Temple and Schur bounds for Ni₆ as a singly bridged pair of triangles

All 6 sites are Ni²⁺ (s = 1). H = Σ J Sᵢ·Sⱼ over 7 bonds (model values, cm⁻¹):
J = 5 on 4–6
J = 4 on 1–2, 1–3, 2–3, 4–5, 5–6
J = −4 on 3–4
Bound E(S), the lowest energy of total spin S, and find the ground state's spin.

Bounds are rounded outwards (lower ones down, upper ones up), and the squared elements w and the terms of Schur's sum are rounded up. Errors and differences come from the printed numbers.

With S(…) summing spins, H is H₀ = 4 S₁·S₃ + 4 S(1,3)·S₂ + 5 S₄·S₆ + 4 S(4,6)·S₅ plus V = −4 S₃·S₄. If S(1,3), S(1,2,3), S(4,6) and S(4,5,6) have spins a, b, c and d, H₀ has Kambe's levels ε = 2 b(b+1) + 0.5 c(c+1) + 2 d(d+1) − 26. Also −4 S₃·S₄ ≥ −4×1×1 = −4.

By Weyl, a sector's nth level is at least its nth ε − 4; ρ is this bound for n = 2. Its first Kambe state has ⟨H⟩ = η ≥ E, where each bond of V adds J × projection factors × the dot product of the groups it joins. V's squared elements w to other states follow from 6j symbols, and only nonzero ones are listed. Temple gives E ≥ η − Σw/(ρ − η) if η < ρ. The Schur complement gives E ≥ L if L < ρ and Σ w/(ε − 4 − L) ≤ η − L.

S = 0, 15 multiplets: (a, b, c, d) = (1, 0, 1, 0) at ε = −25, (0, 1, 0, 1) at −18, (1, 1, 0, 1) at −18, (2, 1, 0, 1) at −18, …
  η = −25 + 0 = −25, and ρ = −22.
  To (0, 1, 0, 1) at −18: w = 4²×4/27 < 2.371
  To (1, 1, 0, 1) at −18: w = 4²×1/9 < 1.778
  To (2, 1, 0, 1) at −18: w = 4²×5/27 < 2.963
  To (0, 1, 1, 1) at −17: w = 4²×1/9 < 1.778
  To (1, 1, 1, 1) at −17: w = 4²×1/12 < 1.334
  To (2, 1, 1, 1) at −17: w = 4²×5/36 < 2.223
  To (0, 1, 2, 1) at −15: w = 4²×5/27 < 2.963
  To (1, 1, 2, 1) at −15: w = 4²×5/36 < 2.223
  To (2, 1, 2, 1) at −15: w = 4²×25/108 < 3.704
  Temple: E ≥ −25 − 21.337/3 ≥ −32.12, worse than Weyl's −29.
  Schur: L = −27.96 works, as 2.371/5.96 + 1.778/5.96 + 2.963/5.96 + 1.778/6.96 + 1.334/6.96 + 2.223/6.96 + 2.963/8.96 + 2.223/8.96 + 3.704/8.96 ≤ 0.398 + 0.299 + 0.498 + 0.256 + 0.192 + 0.32 + 0.331 + 0.249 + 0.414 = 2.957 ≤ 2.96.

S = 1, 36 multiplets: (a, b, c, d) = (1, 0, 0, 1) at ε = −22, (1, 0, 1, 1) at −21, (0, 1, 1, 0) at −21, (1, 1, 1, 0) at −21, …
  η = −22 + 0 = −22, and ρ = −25.
  To (0, 1, 1, 0) at −21: w = 4²×4/81 < 0.7902
  To (1, 1, 1, 0) at −21: w = 4²×1/27 < 0.5926
  To (2, 1, 1, 0) at −21: w = 4²×5/81 < 0.9877
  To (0, 1, 1, 1) at −17: w = 4²×4/27 < 2.371
  To (1, 1, 1, 1) at −17: w = 4²×1/9 < 1.778
  To (2, 1, 1, 1) at −17: w = 4²×5/27 < 2.963
  To (0, 1, 1, 2) at −9: w = 4²×20/81 < 3.951
  To (1, 1, 1, 2) at −9: w = 4²×5/27 < 2.963
  To (2, 1, 1, 2) at −9: w = 4²×25/81 < 4.939
  Temple fails, as η ≥ ρ.
  Schur: L = −26.22 works, as 0.7902/1.22 + 0.5926/1.22 + 0.9877/1.22 + 2.371/5.22 + 1.778/5.22 + 2.963/5.22 + 3.951/13.22 + 2.963/13.22 + 4.939/13.22 ≤ 0.648 + 0.486 + 0.81 + 0.455 + 0.341 + 0.568 + 0.299 + 0.225 + 0.374 = 4.206 ≤ 4.22. Weyl's −26 is better.

S = 2, 40 multiplets: (a, b, c, d) = (0, 1, 0, 1) at ε = −18, (1, 1, 0, 1) at −18, (2, 1, 0, 1) at −18, (0, 1, 1, 1) at −17, …
  η = −18 + 0 = −18. The lowest ε is degenerate, so Weyl's E ≥ −22 stands.

Diagonalization certifies −26.78752 ≤ E(0) ≤ −26.78751. Errors from that upper end, relative to η − E ≈ −25 + 26.78751 = 1.78751, with Schur and Ritz keeping the lowest Kambe states exactly:
  Weyl: ≥ −29 (124%)
  Temple: ≥ −32.12 (298%)
  1 state: ≥ −27.96 (66%), ≤ −25 (100%)
  4 states: ≥ −27.33 (30%), ≤ −25.90 (50%)
  7 states: ≥ −27.29 (28%), ≤ −26.12 (37%)
  10 states: ≥ −26.800 (0.70%), ≤ −26.761 (1.5%)
  14 states: ≥ −26.78752 (<0.01%), ≤ −26.78751 (<0.01%)
Second-order perturbation theory, −25 − 2.371/7 − 1.778/7 − 2.963/7 − 1.778/8 − 1.334/8 − 2.223/8 − 2.963/10 − 2.223/10 − 3.704/10 ≈ −27.57, is too low by 44% of η − E.

For other spins Weyl gives E(3) ≥ −14 from (1, 2, 0, 1), E(4) ≥ −5 from (1, 2, 1, 2), E(5) ≥ 7 from (2, 3, 1, 2), and no less for the rest. So S = 0 is lowest, by between −26 + 26.78751 = 0.78751 and −22 + 26.78752 = 4.78752 cm⁻¹.